Relaxation rate of a birth–death process with self-repressed production

A count n = 0, 1, 2, … rises by one at rate b(n) = n + 40/(n + 3) (division + self-repressed production) and falls by one at rate d(n) = 0.5 min(n, 3) + 4 max(n − 3, 0) (service + impatience). Bound the generator's gap Δ, with no cut-off on n.

Bounds are rounded outwards (lower ones down, upper ones up), and the constant B in Hardy's inequality is rounded up. Percentages come from the printed bounds.

For any observable f, the differences f(n+1) − f(n) decay under a tridiagonal matrix whose row n is −d(n), a(n) = b(n) + d(n+1), −b(n+1). Constants drop out, so its lowest level is Δ. A positive trial vector with successive ratios v(n) gives Chen's Barta-type bound Δ ≥ inf κ(n), κ = a(n) − d(n)/v(n−1) − b(n+1)v(n).
With v = 1, κ = (3n² + 21n + 76)/[(n + 3)(n + 4)] for n ≥ 3, and runs 17/6, 1.5, 5/6, 83/21, 26/7, 32/9, …. Its least value is at n = 2, so Δ ≥ 5/6.

From π(n+1)/π(n) = b(n)/d(n+1), the equilibrium π runs 0.000068, 0.0018, 0.020, 0.132, 0.232, 0.238, 0.176, 0.105, 0.054, 0.025, 0.010, 0.0040, …, with median 5. Hardy's inequality gives Δ ≥ 1/(4B), where B is the largest product of a tail's probability and the resistance Σ1/(πb) between it and the median. From the unrounded π, the largest on each side are 0.154 × 1.23 for n ≤ 3 and 0.200 × 0.965 for n ≥ 7. So Δ ≥ 1/(4 × 0.193) ≥ 1.29.

To force κ ≥ x, take p(n) = b(n+1)v(n) from the pivots p(n) = a(n) − x − b(n)d(n)/p(n−1):
n | b | d | a | p at x = 3.48, rounded down | at 3.49, up
0 | 40/3 | 0 | 83/6 | 10.353 | 10.344
1 | 11 | 0.5 | 12 | 7.9887 | 7.9783
2 | 10 | 1 | 11.5 | 6.7682 | 6.7567
3 | 29/3 | 1.5 | 91/6 | 9.5442 | 9.5307
4 | 68/7 | 5.5 | 269/14 | 10.136 | 10.119
5 | 10 | 9.5 | 23.5 | 10.647 | 10.622
6 | 94/9 | 13.5 | 503/18 | 11.221 | 11.181
7 | 11 | 17.5 | 32.5 | 11.864 | 11.794
8 | 128/11 | 21.5 | 817/22 | 12.568 | 12.434
9 | 37/3 | 25.5 | 251/6 | 13.329 | 13.05
10 | 170/13 | 29.5 | 1211/26 | 14.154 | 13.527
11 | 97/7 | 33.5 | 719/14 | 15.079 | 13.55
12 | 44/3 | 37.5 | 337/6 | 16.212 | 12.087
13 | 15.5 | 41.5 | 61 | 17.842 | 4.2917
14 | 278/17 | 45.5 | 2239/34 | 20.67 | −111
15 | 155/9 | 49.5 | 1273/18 | – | –
As p(14) ≥ (6/5)b(15), continue with v = 6/5. Then κ(15 + j) − 3.48 ≥ (140j³ + 6551j² + 96207j + 437682)/[300(j + 18)(j + 19)] ≥ 0, so Δ ≥ 3.48. The pivot −111 shows that a finite block has a level at or below 3.49, so Δ ≤ 3.49.

The same two tests, with x optimized:
pivots kept | tail v | Δ ≥ | Δ ≤ | width over the best upper bound | seconds
3 | 1 | 0.896 | 8.10 | 207% | 0.08
6 | 51/50 | 3.4740 | 5.49 | 58% | 0.09
9 | 51/50 | 3.4795 | 3.90 | 12% | 0.09
11 | 51/50 | 3.4806 | 3.59 | 3.1% | 0.08
14 | 51/50 | 3.48159 | 3.4911 | 0.27% | 0.08
17 | 51/50 | 3.48171 | 3.48226 | 0.016% | 0.09
20 | 51/50 | 3.48171 | 3.48175 | 0.0011% | 0.1

So 3.48171 ≤ Δ ≤ 3.48175, a width of 0.0011% of the upper bound. Hardy reaches 37% of that bound, and v = 1 reaches 24%. The test function n has ⟨b⟩/Var n ≈ 10.28/2.943, about 1.00 times that bound (uncertified).